Certifying the spin gap of a 10-site piece of the triangular lattice in the Hubbard model

The sites, with one orbital each, lie on a triangular grid:

   1   2   3
 4   5       6   7
       8   9  10

The 14 nearest-neighbour bonds are 1–2–3, 4–5, 6–7, 8–9–10, 1–4, 1–5, 2–5, 3–6, 5–8, 6–9, 6–10 and 7–10. The Hamiltonian is H = −t Σ hᵢⱼ + U Σ nᵢ↑nᵢ↓, where hᵢⱼ = Σσ (c†ᵢσ cⱼσ + h.c.) hops along a bond. Here t = 1 and U = 2, so energies are in units of t.

For six electrons in this finite lattice model, E(S) is the lowest energy with total spin S. Which spin lies lowest, and by how much?

Bounds are rounded outwards (lower ones down, upper ones up). Gaps and percentages come from the rounded numbers.

The one-electron levels are −2.935, −2.569, −1.072, −0.618, 0.285, 0.463, 1.158, 1.473, 1.618 and 2.197, so six free electrons close a shell below a gap of 0.454. Site by site, the frontier orbitals are (0.07, 0.39, 0.54, −0.12, −0.20, 0.20, 0.12, −0.54, −0.39, −0.07) at −1.072 and (0.26, −0.26, −0.43, 0.43, 0, 0, 0.43, −0.43, −0.26, 0.26) at −0.618.

S | multiplets | free electrons | E(S) ≤ (numerical eigenvector)
0 | 4,950 | −13.15 | −11.647
1 | 6,930 | −12.70 | −11.463
2 | 2,310 | −9.84 | −9.072
3 | 210 | −6.45 | −6.446

The trial states suggest Δ = E(1) − E(0) ≈ 0.184, but a positive lower bound on Δ needs a lower bound on E(1) above −11.647. We minimize ⟨H⟩ over moments for which ⟨A†B⟩ is a positive semidefinite matrix, and verify the dual solution in interval arithmetic. The sector enters as ⟨A†Z⟩ = 0 for Z = Σnᵢ − 6 and the total Sᶻ − S and S⁺, which annihilate a multiplet's top state. Moments are averaged over the symmetry (1↔10, 2↔9, 3↔8, 4↔7, 5↔6). Rung 0 draws A and B from 1, cᵢσ, nᵢ, nᵢ↑nᵢ↓, cᵢ↑cᵢ↓ and the spins Sᵢ, and each later rung adds a family, all together with adjoints, spin-rotated images and i ↔ j.

rung | added | moments | seconds | E(0) ≥ | E(1) ≥ | Δ ≥ | Δ ≤
0 | – | 180 and 325 | 0.1 | −13.153 | −12.699 | −1.052 | 1.690
1 | nᵢ↓cᵢ↑ on the 10 sites | 250 and 465 | 0.2 | −12.054 | −11.625 | 0.022 | 0.591
2 | Sᶻᵢcⱼ↑ + S⁻ᵢcⱼ↓ on the 14 bonds | 637 and 1281 | 1.7 | −11.778 | −11.526 | 0.121 | 0.315
3 | Sᶻᵢcₖ↑ + S⁻ᵢcₖ↓ on the 14 pairs i, k two bonds apart | 1311 and 2788 | 11 | −11.722 | −11.504 | 0.143 | 0.259
4 | c†ᵢσ cⱼσ′ and cᵢσ cⱼσ′ on the 14 bonds | 1690 and 3802 | 21 | −11.716 | −11.499 | 0.148 | 0.253

Rung 1 is the first to prove Δ > 0, and the last bracket is 57% as wide as the expected gap. For the other spins, rung 0 without the condition on S⁺ gives E(S) ≥ −9.845 for all S ≥ 2. So the ground state is a singlet, and these bounds put every other spin at least 0.148 higher. The differences of each rung's two lower bounds, 0.429, 0.252, 0.218 and 0.217 from rung 1 on, are only estimates. At rung 2, a rotation-invariant mixture with only ⟨S²⟩ ≥ 2 has 637 moments and gives E(1) ≥ −11.778, a loss of 0.252. Keeping Sᶻ = 1 but dropping the condition on S⁺ gives −11.526, with no loss at these digits.

Some uncertified moments at rung 4, beside the symmetry-averaged trial states', are:

moment | S = 0, optimum | S = 0, trial | S = 1, optimum | S = 1, trial
⟨Sᶻ₁⟩ | 0.000 | 0.000 | 0.027 | 0.025
⟨Sᶻ₂⟩ | 0.000 | 0.000 | 0.101 | 0.101
⟨Sᶻ₃⟩ | 0.000 | 0.000 | 0.264 | 0.270
⟨Sᶻ₄⟩ | 0.000 | 0.000 | 0.099 | 0.098
⟨Sᶻ₅⟩ | 0.000 | 0.000 | 0.008 | 0.006
⟨h₁₂⟩ | 0.943 | 0.961 | 0.812 | 0.810
⟨h₁₄⟩ | 0.888 | 0.872 | 1.023 | 1.029
⟨h₁₅⟩ | 1.081 | 1.088 | 1.103 | 1.113
⟨h₂₃⟩ | 1.018 | 1.029 | 0.889 | 0.885
⟨h₂₅⟩ | 0.689 | 0.667 | 0.823 | 0.828
⟨h₃₆⟩ | 0.761 | 0.766 | 0.637 | 0.624
⟨h₄₅⟩ | 1.005 | 1.021 | 0.937 | 0.943
electrons per orbital at −1.072 | 1.737 | 1.828 | 1.006 | 0.995
electrons per orbital at −0.618 | 0.252 | 0.145 | 0.988 | 0.993
electrons per orbital at 0.285 | 0.015 | 0.018 | 0.018 | 0.012
electrons per orbital at 0.463 | 0.018 | 0.018 | 0.016 | 0.012

For other values of U the first rungs give these lower bounds on Δ.

U | E(0) ≤ | E(1) ≤ | difference | rung 1 | rung 2
−8 | −27.941 | −23.218 | 4.723 | 2.962 | 3.408
−2 | −15.534 | −14.496 | 1.038 | 0.752 | 0.872
1 | −12.307 | −12.019 | 0.288 | 0.238 | 0.267
4 | −10.725 | −10.642 | 0.083 | −0.338 | −0.071
8 | −9.730 | −9.702 | 0.028 | −0.794 | −0.261
16 | −8.929 | −8.918 | 0.011 | −1.217 | −0.405